Forces and potentials from energy bounds for ¹A₁ and ³A₁ in LiH₃⁴⁺ (triangle with a tail, R = 1.5 bohr)

Two electrons move in the continuum around fixed nuclei: H(1), H(2) and H(3) form an equilateral triangle of side R, and Li is a distance R beyond H(3), on the line from the triangle's centre, where R = 1.5. In atomic units Ĥ = h₁ + h₂ + 1/r₁₂, with h = −∇²/2 − 1/r_H(1) − 1/r_H(2) − 1/r_H(3) − 3/r_Li. Energies omit the nuclear repulsion, 3·1/1.5 + 3/1.5 + 2·3/2.8978 ≈ 6.071. The point group is C2v, with H(1) at (0, 0.75, −1.62), H(2) at (0, −0.75, −1.62), H(3) at (0, 0, −0.32) and Li at (0, 0, 1.18). In each of the sectors ¹A₁ (totally symmetric) and ³A₁, the levels are E₀ ≤ E₁ ≤ …, with each multiplet counted once. What does an enclosure of E₀ prove about the exact state?

Bounds are rounded outwards (lower ones and ρ down, upper ones up), and the factor 2λ + 2c − s is rounded up. Relative widths come from the printed numbers.

Certified lower bounds on the levels of h include −5.878 (1a₁), −3.473 (2a₁), −2.535 (3a₁) and −2.071 (4a₁). Their sums bound the levels of Ĥ, as the repulsion is positive. Bazley's projection, 1/r₁₂ ≥ (Q r₁₂ Q)⁻¹ with Q spanned by the pairs of 33 orbitals, restores part of it:

sector | some low configurations without repulsion | Bazley's E₀ ≥ | Bazley's E₁ ≥
¹A₁ | (1a₁)² −11.756, 1a₁ 2a₁ −9.351, 1a₁ 3a₁ −8.413 | −10.208 | −8.767
³A₁ | 1a₁ 2a₁ −9.351, 1a₁ 3a₁ −8.413, 1a₁ 4a₁ −7.949 | −8.816 | −7.910

A normalized ψ of K correlated Gaussians has λ = ⟨Ĥ⟩ and r = (Ĥ − λ)ψ. Even with half its kinetic energy, h is certified to stay above −11.9. So with T the electrons' kinetic energy and any s > 0, Ĥ + c ≥ (T + s)/2 for c = 23.8 + s/2. Given ρ ≤ E₁ and μ ≥ ⟨r|(Ĥ + c)⁻¹|r⟩, the weighted Temple inequality bounds λ − E₀ by ε = μ(ρ + c)/(ρ − λ). Where Bazley's bound on E₀ is closer, ε is the distance to that. The part χ of ψ orthogonal to the exact state lies above ρ and has ⟨χ|Ĥ − E₀|χ⟩ ≤ ε, so ‖χ‖² ≤ b = ε/(ρ − λ) and ⟨χ|T|χ⟩ ≤ τ = 2ε + (2λ + 2c − s)b. By hydrogen's inequality ⟨χ|1/r|χ⟩ ≤ ‖χ‖‖∇χ‖, its 1/r₁₂ is at most √(bτ), and its Σ1/r over both electrons twice that. For an operator A ≥ 0, √⟨A⟩ obeys the triangle inequality, so the exact mean lies between the two values (√⟨ψ|A|ψ⟩ ± √⟨χ|A|χ⟩)², once the larger is divided by 1 − b. Each step is rounded outwards, with μ covering the rounding of λ, and each ± has one more unit in its last digit for the rounding of the root before it.

¹A₁ has ρ = −8.767, s = 5 and c = 26.3. Some smaller bases give:

K | λ | μ | ε | b | τ | √(T in ψ) ± √τ | exact T
32 | −10.0535 | 0.000874 | 0.0120 | 0.00933 | 0.281 | 2.666 ± 0.532 | [4.5, 10.4]
64 | −10.05383 | 8.30×10⁻⁵ | 0.00114 | 0.000886 | 0.0267 | 2.666 ± 0.165 | [6.2, 8.1]
128 | −10.0538635 | 6.23×10⁻⁶ | 0.0000849 | 6.60×10⁻⁵ | 0.00199 | 2.6661 ± 0.0448 | [6.87, 7.35]

At K = 256 (94 s), λ = −10.0538655 and μ = 7.76×10⁻⁷. Rounding up, ε = 0.0000106, b = 0.0000106/1.2868655 = 8.24×10⁻⁶, τ = 2·0.0000106 + 27.50·8.24×10⁻⁶ = 0.000248 and √(bτ) = 4.53×10⁻⁵.

A | mean in ψ | its root ± √(bound in χ) | exact mean | relative width
T | 7.10806 | 2.6661 ± 0.0159 | [7.02, 7.20] | 2.5%
1/r₁₂ | 1.523352 | 1.23424 ± 0.00675 | [1.506, 1.541] | 2.3%
Σ1/r_H(1) | 0.716949 | 0.84673 ± 0.00953 | [0.700, 0.734] | 4.7%
Σ1/r_H(3) | 1.438762 | 1.19948 ± 0.00953 | [1.415, 1.462] | 3.3%
Σ1/r_Li | 5.270873 | 2.29584 ± 0.00953 | [5.227, 5.315] | 1.7%

³A₁ has ρ = −7.91, s = 5 and c = 26.3. Some smaller bases give:

K | λ | μ | ε | b | τ | √(T in ψ) ± √τ | exact T
32 | −8.7991 | 0.00267 | 0.0169 | 0.0191 | 0.607 | 2.367 ± 0.781 | [2.5, 10.2]
64 | −8.80021 | 0.000281 | 0.00581 | 0.00653 | 0.208 | 2.367 ± 0.458 | [3.6, 8.1]
128 | −8.800317 | 2.69×10⁻⁵ | 0.000556 | 0.000625 | 0.0199 | 2.367 ± 0.143 | [4.9, 6.4]

At K = 256 (92 s), λ = −8.8003261 and μ = 4.23×10⁻⁶. Rounding up, ε = 0.0000874, b = 0.0000874/0.8903261 = 9.82×10⁻⁵, τ = 2·0.0000874 + 30.00·9.82×10⁻⁵ = 0.00313 and √(bτ) = 0.000555.

A | mean in ψ | its root ± √(bound in χ) | exact mean | relative width
T | 5.60341 | 2.3672 ± 0.0561 | [5.34, 5.88] | 9.6%
1/r₁₂ | 0.50607 | 0.7114 ± 0.0237 | [0.472, 0.541] | 14%
Σ1/r_H(1) | 1.20640 | 1.0984 ± 0.0335 | [1.13, 1.29] | 13%
Σ1/r_H(3) | 1.89042 | 1.3749 ± 0.0335 | [1.79, 1.99] | 11%
Σ1/r_Li | 3.53553 | 1.8803 ± 0.0335 | [3.41, 3.67] | 7.4%

The total energy E is E₀ ∈ [λ − ε, λ] plus the centres' own [6.0705, 6.0706]. The virial theorem gives the force on a uniform stretch, −R dE/dR = E + ⟨T⟩:

state | E | E + ⟨T⟩ | dE/dR | the frame tends to
¹A₁ | [−3.9834, −3.9832] | [3.0366, 3.2168] | [−2.15, −2.02] | expand
³A₁ | [−2.7300, −2.7297] | [2.6100, 3.1503] | [−2.11, −1.74] | expand

The exact means are ordered as follows.
T: ³A₁ < ¹A₁
1/r₁₂: ³A₁ < ¹A₁
Σ1/r_H(1): ¹A₁ < ³A₁
Σ1/r_H(3): ¹A₁ < ³A₁
Σ1/r_Li: ³A₁ < ¹A₁